When does the tail 1/r⁶ + 4/r¹⁰ outside a hard core first bind in two dimensions, |m| = 1? Pointwise and averaged bounds

Take H = −∇² − g v(r) (ħ = 1, mass ½) in the continuum in two dimensions, with v(r) = 1/r⁶ + 4/r¹⁰ outside a hard core at r = 1, where the wavefunction vanishes. Bound states with |m| = 1 appear at g = g₁, g₂, …. Write the radial function at zero energy as f/r, and bound g₁ by iterating from f₀ = 1. Compare the start 1 − 1/r², and the case of |m| = 2.

Bounds are rounded outwards (lower ones down, upper ones up), and Temple's parameter ρ is rounded down. Errors and gaps come from the printed numbers.

Let h = Gf be the bounded solution of −h″ + h′/r = v f with h(1) = 0. G has a positive kernel and eigenvalues 1/gⱼ, so g₁ lies between the extremes of f/Gf for any positive f (Collatz–Wielandt). Put fₙ₊₁ = Gfₙ.

v f₀ = 1/r⁶ + 4/r¹⁰
f₁ = 11/120 − 1/(24r⁴) − 1/(20r⁸)
f₀/f₁ has its minimum 1/(11/120) = 120/11 ≈ 10.909 at r = ∞, and diverges at r = 1. Indeed f₀ − (120/11)f₁ = z⁴(5 + 6z⁴)/11 ≥ 0, with z = 1/r.
v f₁ = 11/(120r⁶) + 13/(40r¹⁰) − 13/(60r¹⁴) − 1/(5r¹⁸)
f₂ = 1189/201600 − 11/(2880r⁴) − 13/(3200r⁸) + 13/(10080r¹²) + 1/(1440r¹⁶)
f₁/f₂ has its minimum (11/120)/(1189/201600) = 18480/1189 ≈ 15.542 at r = ∞, and has its maximum, from the slopes, (17/30)/(89/4200) = 2380/89 ≈ 26.742 at r = 1. Indeed f₁ − (18480/1189)f₂ = z⁴(1 − z⁴)(505 + 880z⁴ + 308z⁸)/28536 ≥ 0, with z = 1/r. Then f₃ and f₄ are found in the same way, but not written out.

G is symmetric, so aᵢ₊ⱼ = ∫₁^∞ v fᵢ fⱼ dr/r depends only on i + j, and each aₖ/aₖ₊₁ is a Rayleigh quotient above g₁.
a₀ = 1/6 + 2/5 = 17/30 ≈ 0.5666667
a₁ = 11/720 + 13/400 − 13/840 − 1/90 = 89/4200 ≈ 0.02119048, a₀/a₁ = 2380/89 ≈ 26.74157
a₂ = 1189/1209600 + 1993/1008000 − 557/403200 − 377/453600 + 59/221760 + 1/9360 = 181697/162162000 ≈ 0.001120466, a₁/a₂ = 3436290/181697 ≈ 18.91220
a₃ ≈ 0.000062054794, a₂/a₃ ≈ 18.05607
a₄ ≈ 3.4691257×10⁻⁶, a₃/a₄ ≈ 17.88773

Temple's inequality needs a number ρ ≤ g₂. Here Tr G = ∫₁^∞ r v (1 − 1/r²) dr/2 = 11/120 ≈ 0.091667, so g₁ ≤ a₁/a₂ ≤ 18.92 gives g₂ ≥ 1/(11/120 − 1/18.92) ≥ 25.7. With ρ = 25.7, g₁ ≥ (ρaₖ₊₁ − aₖ)/(ρaₖ₊₂ − aₖ₊₁) if the numerator is positive, and k = 2 gives about 0.000474342/0.0000271017. The row for fₙ gives the extremes of fₙ₋₁/fₙ, and then Temple's lower and Rayleigh's upper bound from the unrounded moments up to a₂ₙ, each pair with its relative gap.

iterate | least ratio | greatest | gap/g₁ | Temple | Rayleigh | gap/g₁
f₁ | 10.9 | none | open | none | 19.0 | open
f₂ | 15.5 | 26.8 | 63% | 17.50 | 17.888 | 2.2%
f₃ | 17.16 | 19.0 | 10% | 17.820 | 17.8407 | 0.12%
f₄ | 17.65 | 18.06 | 2.3% | 17.8366 | 17.83791 | 0.0073%

A validated node count gives 17.837728 < g₁ < 17.837729, and g₂ ≈ 72.63. Measured from the middle of that interval, the last step divided the least ratio's error by 3.6 and Rayleigh's by 16. Knowing g₂ ≥ 72.6 would raise Temple's bound at f₂ to 17.8326, and cut its error from 1.9% to 0.029%.

Starting instead from f₀ = 1 − 1/r²:
v f₀ = 1/r⁶ − 1/r⁸ + 4/r¹⁰ − 4/r¹²
f₁ = 3/80 − 1/(24r⁴) + 1/(48r⁶) − 1/(20r⁸) + 1/(30r¹⁰)
f₀/f₁ has an interior minimum just above 16.7 at r ≈ 1.1, and has its maximum 1/(3/80) = 80/3 ≈ 26.667 at r = ∞.
v f₁ = 3/(80r⁶) + 13/(120r¹⁰) + 1/(48r¹²) − 13/(60r¹⁴) + 7/(60r¹⁶) − 1/(5r¹⁸) + 2/(15r²⁰)
f₂ = 151/75600 − 1/(640r⁴) − 13/(9600r⁸) − 1/(5760r¹⁰) + 13/(10080r¹²) − 1/(1920r¹⁴) + 1/(1440r¹⁶) − 1/(2700r¹⁸)
f₁/f₂ has an interior minimum just above 17.49 at r ≈ 1.05, and has its maximum (3/80)/(151/75600) = 2835/151 ≈ 18.775 at r = ∞.
a₀ = 1/6 − 1/4 + 1/2 − 2/3 + 2/7 = 1/28 ≈ 0.03571429
a₁ = 1/160 − 3/640 + 13/1200 − 7/960 − 19/1120 + 1/48 − 19/1080 + 1/60 − 1/165 = 13217/6652800 ≈ 0.001986682, a₀/a₁ = 237600/13217 ≈ 17.97685
a₂ ≈ 0.00011119735, a₁/a₂ = 20618520/1154047 ≈ 17.86627
So a₁/a₂ gives g₁ ≤ 17.867, an error of 0.16% instead of 6.5%, and f₁/f₂ lies between 17.49 and 18.78, a gap of 7.2% instead of 63%.

For |m| = 2, the radial function is f/r², −h″ + 3h′/r = v f with h(1) = 0, and aᵢ₊ⱼ = ∫₁^∞ v fᵢ fⱼ dr/r³. From f₀ = 1:
v f₀ = 1/r⁶ + 4/r¹⁰
f₁ = 7/96 − 1/(32r⁴) − 1/(24r⁸)
f₀/f₁ has its minimum 1/(7/96) = 96/7 ≈ 13.714 at r = ∞, and diverges at r = 1. Indeed f₀ − (96/7)f₁ = z⁴(3 + 4z⁴)/7 ≥ 0, with z = 1/r.
v f₁ = 7/(96r⁶) + 25/(96r¹⁰) − 1/(6r¹⁴) − 1/(6r¹⁸)
f₂ = 83/23040 − 7/(3072r⁴) − 25/(9216r⁸) + 1/(1152r¹²) + 1/(1920r¹⁶)
f₁/f₂ has its minimum (7/96)/(83/23040) = 1680/83 ≈ 20.241 at r = ∞, and has its maximum, from the slopes, (11/24)/(139/11520) = 5280/139 ≈ 37.986 at r = 1. Indeed f₁ − (1680/83)f₂ = z⁴(1 − z⁴)(237 + 448z⁴ + 168z⁸)/15936 ≥ 0, with z = 1/r.
a₀ = 1/8 + 1/3 = 11/24 ≈ 0.4583333
a₁ = 7/768 + 25/1152 − 1/96 − 1/120 = 139/11520 ≈ 0.01206597, a₀/a₁ = 5280/139 ≈ 37.98561
a₂ = 83/184320 + 559/552960 − 109/147456 − 23/46080 + 23/138240 + 1/13440 = 2393/5160960 ≈ 0.0004636734, a₁/a₂ = 62272/2393 ≈ 26.02257
a₃ = 2501/132710400 ≈ 0.00001884555, a₂/a₃ = 430740/17507 ≈ 24.60387
a₄ ≈ 7.756620×10⁻⁷, a₃/a₄ ≈ 24.29608
Tr G² = 29/15360 ≈ 0.0018880 and g₁ ≤ a₁/a₂ ≤ 26.03 allow ρ = 49.2. Temple's quotient at f₂ is about 0.000463527/0.0000193170, so the moments give 23.99 ≤ g₁ ≤ 24.30, while f₁/f₂ lies between 20.2 and 38.0. These gaps are 1.3% and 74% of the node count's g₁ ≈ 24.19.